Is there a gap in a qubit chain with the move 011 ↔ 101?

Each site of an infinite chain has the states |0⟩, |1⟩, and H = Σhᵢ, where hᵢ acts on 3 consecutive sites as P₁ + (1/2)P₂, with orthogonal projectors on
P₁: |011⟩ − 3|101⟩
P₂: |111⟩
Bound Δ, the infimum of the positive spectrum over all finite defects and domain walls between zero-energy states.

All bounds are rounded outwards (lower ones down, upper ones up). The percentage width comes from the printed bounds.

The moves conserve the count N(1). Up to period 3, the repeating patterns on which no term acts are 0 and 001.

Upper bounds. H maps a finite defect in such patterns only to other shapes and positions of it, and any positive level among these is at least Δ. A search of hundreds of defects for low levels gave these examples:
- …000 11 000… and …000 101 000… form a closed class, which stays in place. On it 10H = [[1,−3], [−3,9]]. Here there is 1 zero mode, and the next level is 1.
- …000 111 000…, …000 1011 000…, …000 1101 000…, …000 10101 000… and …000 10011 000… form a closed class, which stays in place. On it 10H = [[6,−3,0,0,0], [−3,10,−3,0,0], [0,−3,10,−3,0], [0,0,−3,18,−3], [0,0,0,−3,1]]. Here the lowest level is at most 0.0453756.

On 4 sites, h₁+h₂ splits the strings on which it acts into connected classes:
0011 0101 (and 1 more with this spectrum): [[1,−3], [−3,9]]/10, eigenvalues 0, 1
0111 1011 1101: [[6,−3,0], [−3,10,−3], [0,−3,9]]/10, characteristic polynomial 200x³ − 500x² + 372x − 81, eigenvalues 0.391, 0.777, 1.33
1110: 1/2
1111: 1

On 5 sites, h₁+h₂+h₃ has these classes:
00011 00101 (and 2 more with this spectrum): [[1,−3], [−3,9]]/10, eigenvalues 0, 1
00111 01011 01101 10011 10101: [[6,−3,0,0,0], [−3,10,−3,0,0], [0,−3,10,0,−3], [0,0,0,1,−3], [0,0,−3,−3,18]]/10, eigenvalues 0.0454, 0.396, 0.790, 1.31, …
01110 10110 11010: [[6,−3,0], [−3,10,−3], [0,−3,9]]/10, characteristic polynomial 200x³ − 500x² + 372x − 81, eigenvalues 0.391, 0.777, 1.33
01111 10111 11011 11101: [[11,−3,0,0], [−3,15,−3,0], [0,−3,10,−3], [0,0,−3,14]]/10, characteristic polynomial (x − 1)(2x − 3)(100x² − 250x + 127), eigenvalues (25 − 3√13)/20, 1, 3/2, (25 + 3√13)/20
11100: 1/2
11110: 1
11111: 3/2

Lower bounds. Let εₘ be the least nonzero level of m consecutive terms with open ends. Terms more than 2 apart commute, so their products are ≥ 0, and ‖h‖ ≤ 1. Squaring the block and adding its translates, as Knabe did, then gives Δ ≥ (mεₘ − 2²)/(m − 2), which no length below makes positive. More flexibly, a semidefinite program makes Σᵢⱼhᵢhⱼ/(m − |i − j|) − γΣhᵢ/m + Y⊗1 − 1⊗Y ≥ 0 on the block, where Y acts on the excited states of m − 1 terms, within each class of strings that they connect. Over all translates Y cancels and only distant products are missing, so H² ≥ γH and Δ ≥ γ.
m | largest matrix | εₘ ≥ | in the class of | unknowns in Y | γ | seconds
3 | 5 | 0.0453 | 00111 | 10 | fails (≈ −0.91) | 0.02
4 | 9 | 0.0453 | 000111 | 37 | fails (≈ −0.90) | 0.02
5 | 14 | 0.0453 | 0000111 | 117 | 0.0317 | 0.1
6 | 28 | 0.0453 | 00000111 | 378 | 0.0453755 | 0.2
7 | 48 | 0.0453 | 000000111 | – | not run | 0.04
8 | 90 | 0.0453 | 0000000111 | – | not run | 0.06
9 | 165 | 0.0453 | 00000000111 | – | not run | 0.2

What mattered at m = 6. Each version of that inequality is limited by a worst block state (uncertified), whose products at distance 0, 1, … add up to about the best γ, in units of its energy. With Y = 0 it has 17, 8, 25, 25, 8, 17% of its energy on successive terms (averaged over degenerate states), whereas Y forces equal shares.
version | % of its energy in the leading parts of h | products by distance | γ
Y = 0 | P₁: 100, the rest: <1 | 1.000, −0.012, −1.417, ≈0, ≈0, ≈0 | none
no products beyond distance 2 | P₁: 100, the rest: <1 | 1.000, −0.097, −0.916 | none
full | P₁: 100, the rest: <1 | 0.9991, −0.0148, −0.9389, ≈0, ≈0, ≈0 | 0.0453755

So 0.0453755 ≤ Δ ≤ 0.0453756, a width of under 0.001% of the upper bound.